Bounds on ground-state correlations in the extended Hubbard model on the Lieb lattice at n = 1

Spin-½ electrons move on an infinite two-dimensional lattice with sites A, B and C in each cell. Each cell's bonds, with the far end's cell offset in brackets, are A–B, A–C, B–A(1,0), C–A(0,1). Coordination numbers are 4 for A, and 2 for B and C.

  H = Σ_bonds [−t T_ij + V q_i q_j] + Σ_sites (U/2) q_i²,

with T_ij = Σ_σ (c†_iσ c_jσ + h.c.) and q_i = n_i − 1. Here t = 1, V = 1 and U = 2. There is n = 1 electron per site, and e is the ground-state energy per site. What can be proved about ⟨q(B00)²⟩ and ⟨q(A00) q(B00)⟩ and about other local means, in any ground state averaged over the translations and point symmetries of H? Sites are named by position, so B10 is site B of cell (1,0).

Bounds and proved ranges are rounded outwards (lower ends down, upper ends up). Percentages and ratios come from the printed numbers.

Averaging also over spin rotations and the particle–hole symmetry changes none of the means bounded here. The state's expectation values (moments) have the given density, and obey four more kinds of constraint. Minimizing and maximizing a mean over all symmetric moments that do so is a semidefinite program, whose dual certifies the range.

Positivity: ⟨O†O⟩ ≥ 0 for every O on one bond, and for all linear combinations of the following. Operators are taken from windows: those of radius 0 to 4, counted in bonds, around the site B00 hold 1, 3, 9, 15 and 31 sites. The largest supplies c_i; b_i. That of radius 2 supplies S_i; {n_i, n_i²}; c_i c_i; c†_i c_j; c_i c_j; q_i c_j; S_i c_j; c†_i c_j c_j; S_i S_j; q_i c_l. Here a pair i, j is a bond; l is two bonds from i; b_iσ = (2n_i,−σ − 1)c_iσ; S is the spin. Adjoints and all spin components are included. Positivity is also imposed for all O on the sites B01 C10 A11 B11. These involve 838 moments and give e ≥ −1.1123.

Energy: a ground state lies below every trial state. Uncorrelated sites, filled at random so as to minimize just the on-site terms, have energy 0. A Hartree–Fock state (local spins up to 0.30, a net spin of 0.17 per site) gives e ≤ −1.0299. Separate strips holding 15/16 of the bonds, in matrix-product states of bond dimension 50, give e ≤ −0.8741. So the moments' energy is held below −1.0299.

Stationarity: ⟨[H, O]⟩ = 0 for every number-conserving O. A search among O of low degree gave nine independent equations with no new moments, raising the bound to −1.1112.

Stability: the state is a ground state of H − μN for some chemical potential μ, so ⟨O†[H − μN, O]⟩ ≥ 0. This is imposed for linear combinations of one-site operators from the window of radius 2. Particle–hole symmetry allows μ = 0, so they may add or remove particles. For Hermitian O it is the sum rule ⟨[O, [H, O]]⟩ ≥ 0:
  O = q(B00) gives 2⟨T(A00,B00)⟩ ≥ 0.

The table has the proved ranges as constraints are added, and then as some are weakened again.
constraints | ⟨q(B00)²⟩ | ⟨q(A00) q(B00)⟩ | seconds
single bonds and energy | 0.037 to 0.983 | −0.983 to 0.112 | <0.1
positivity and energy | 0.171 to 0.834 | −0.621 to −0.069 | 6
+ stationarity | 0.235 to 0.813 | −0.556 to −0.084 | 6
+ stability | 0.235 to 0.813 | −0.556 to −0.084 | 6
no energy ceiling | 0.170 to 0.925 | −0.703 to −0.045 | 6
no energy ceiling and no stability | 0.000 to 1.000 | −0.706 to 1.000 | 5
For ⟨q(B00)²⟩, stationarity narrows the range by 13%. With no ceiling it is 1.3 times as wide, and there stability cuts 25% of the range. For ⟨q(A00) q(B00)⟩, stationarity narrows the range by 14%. With no ceiling it is 1.4 times as wide, and there stability cuts 61% of the range.

With all constraints, and P_ij = c†_i↑ c†_i↓ c_j↓ c_j↑ + h.c., the proved ranges are these, beside uncertified values.
mean | bonds apart | proved range | best trial state
⟨q(B00)²⟩ | 0 | 0.235 to 0.813 | 0.324
⟨q(A00)²⟩ | 0 | 0.400 to 0.680 | 0.483
⟨T(A00,B00)⟩ | 1 | 0.764 to 0.963 | 0.944
⟨S(A00)·S(B00)⟩ | 1 | −0.181 to −0.033 | −0.111
⟨S(B00)·S(C00)⟩ | 2 | −0.271 to 0.162 | 0.091
⟨S(B00)·S(B10)⟩ | 2 | −0.363 to 0.165 | 0.090
⟨S(A00)·S(A10)⟩ | 2 | −0.185 to 0.194 | 0.009
⟨q(A00) q(B00)⟩ | 1 | −0.556 to −0.084 | −0.111
⟨q(B00) q(B10)⟩ | 2 | −0.155 to 0.656 | −0.009
⟨q(B00) q(C00)⟩ | 2 | −0.131 to 0.648 | −0.012
⟨q(A00) q(A10)⟩ | 2 | −0.163 to 0.408 | −0.001
⟨P(A00,B00)⟩ | 1 | −0.004 to 0.172 | 0.111

The sign of the spin correlation is antiferromagnetic for ⟨S(A00)·S(B00)⟩, and left open for ⟨S(B00)·S(C00)⟩, ⟨S(B00)·S(B10)⟩ and ⟨S(A00)·S(A10)⟩. The energy itself is known to 7.9% of the 1.0299 gained over the uncorrelated sites: −1.1112 ≤ e ≤ −1.0299.